Electron capture from hydrogen (n = 2) into F⁸⁺ (n = 13)

An electron in ℝ³ has H = −½Δ − 9/r_A − 1/r_B in atomic units, with A and B fixed R apart. In ξ = (r_A+r_B)/R and η = (r_B−r_A)/R, the level 13oσ of FH⁹⁺ has axial angular momentum m = 0, one node in ξ and 11 nodes in η, and 14qσ has one more in η (the names are those of the united atom). How close do their energies E come for 50 ≤ R ≤ 80?

Bounds are rounded outwards (lower ones down, upper ones up). Percentages and the tables' bounds on the gap come from the printed numbers.

A's n = 13 parabolic state with n₁ = 1, n₂ = 11 has E ≈ −0.2396 − 1/R − 65/(3R²) − 1352/(3R³), and B's n = 2 state with n₂ = 0 has E ≈ −1/8 − 9/R + 27/R² − 54/R³. To order 1/R these uncertified curves meet at 8/(155/1352) = 69.8, and with all their terms at 62.0. Their combinations have 11 + 0 = 11 or 12 nodes in η.

With E = −2p²/R², 2r_Ar_B(H−E) is the sum of X = −∂(ξ²−1)∂ + p²(ξ²−1) − 10Rξ on ξ > 1 and Y = −∂(1−η²)∂ + p²(1−η²) − 8Rη on |η| < 1. Both levels use X's second eigenvalue α, with Y's twelfth or 13th β. Those never coincide, so 13oσ and 14qσ can't cross. As α + β grows with p and vanishes at a level, the level is above a trial energy exactly when α + β > 0 there. On Laguerre and Legendre series, X and Y are diagonal plus a sum of squares. Dropping the squares beyond a cut gives exact floors under α and β, and zeroing the coefficients beyond it gives ceilings.
At R = 61.6565 and p = 22.4205, 13oσ has α ≤ −523.701 and β ≤ 523.699, so α + β ≤ −0.002, and 14qσ has α ≥ −523.7013 and β ≥ 523.7018, so α + β ≥ 0.0005. In Y, 502.7(1−η²) − 493.3η crests at η = −0.49 with the value 623.7, 100.0 above 13oσ's β ≈ 523.7, so the electron has to tunnel from B to A.

At 61.6565, cuts at N Laguerre and L Legendre terms give:
N | L | 13oσ | 14qσ | apart by at least | time
4 | 29 | [−0.358, −0.264] | [−0.341, −0.250] | overlap | 30 ms
4 | 32 | [−0.2715, −0.2643] | [−0.2669, −0.2608] | overlap | 30 ms
4 | 35 | [−0.2669, −0.2643] | [−0.2661, −0.2641] | overlap | 30 ms
5 | 38 | [−0.264498, −0.264461] | [−0.264493, −0.264455] | overlap | 40 ms
6 | 41 | [−0.26446487, −0.26446443] | [−0.26446136, −0.26446093] | 0.00000307 | 40 ms
7 | 45 | [−0.26446449, −0.26446448] | [−0.26446098, −0.26446097] | 0.0000035 | 40 ms

From 50 to 80 the two trade places. The last column has each one's probability (uncertified) of being on B's side of the crest in Y's potential.
R | 13oσ | 14qσ | gap ≤ | on B
50 | [−0.296, −0.295] | [−0.275, −0.274] | 0.022 | >0.99, <0.01
61.65 | [−0.264478, −0.264477] | [−0.264467, −0.264466] | 1.2×10⁻⁵ | 0.97, 0.03
61.655 | [−0.2644670, −0.2644669] | [−0.2644628, −0.2644627] | 4.3×10⁻⁶ | 0.77, 0.23
61.6565 | [−0.264464485, −0.264464484] | [−0.264460975, −0.264460974] | 3.52×10⁻⁶ | 0.49, 0.51
61.658 | [−0.2644628, −0.2644627] | [−0.2644586, −0.2644585] | 4.3×10⁻⁶ | 0.22, 0.78
61.66 | [−0.2644612, −0.2644611] | [−0.2644546, −0.2644545] | 6.7×10⁻⁶ | 0.08, 0.92
80 | [−0.257, −0.256] | [−0.234, −0.233] | 0.024 | <0.01, >0.99

A table says nothing between its rows, but the product RE falls as R grows, by the virial theorem. So on a stretch [x, y] the gap is at least (y × 14qσ's floor at y − x × 13oσ's ceiling at x)/y. For instance,
on [73.7, 80], (73.7×0.258 − 80×0.234)/80 ≥ 0.00368;
on [69.6, 73.7], (69.6×0.26 − 73.7×0.243)/73.7 ≥ 0.00253;
on [66.9, 69.6], (66.9×0.261 − 69.6×0.25)/69.6 ≥ 0.000875;
on [61.65672, 61.65714], (61.65672×0.2644641 − 61.65714×0.2644601)/61.65714 ≥ 2.19×10⁻⁶;
on [61.65631, 61.65672], (61.65631×0.2644647 − 61.65672×0.2644607)/61.65672 ≥ 2.24×10⁻⁶;
on [61.65589, 61.65631], (61.65589×0.2644653 − 61.65631×0.2644613)/61.65631 ≥ 2.19×10⁻⁶;
on [53.3, 56.3], (53.3×0.2853 − 56.3×0.2683)/56.3 ≥ 0.00179;
on [50, 53.3], (50×0.295 − 53.3×0.272)/53.3 ≥ 0.00473.
52 stretches prove a gap of at least 2.00×10⁻⁶, 74 stretches (2.8 s) prove 3.20×10⁻⁶, and 121 stretches (5.0 s) prove 3.45×10⁻⁶. So the least gap is in [3.45×10⁻⁶, 3.52×10⁻⁶], which fixes it to 2.0%; its top end is 0.0028% of hydrogen's n = 2 binding energy.

The slopes of the two series differ by 8/R² − 97.3/R³ − 1190/R⁴ = 0.00161 at R = 61.7. With that, Landau–Zener theory (no bound) gives even odds of capture in one passage at the radial speed π(3.52×10⁻⁶)²/(2 ln 2 × 0.00161) = 1.7×10⁻⁸.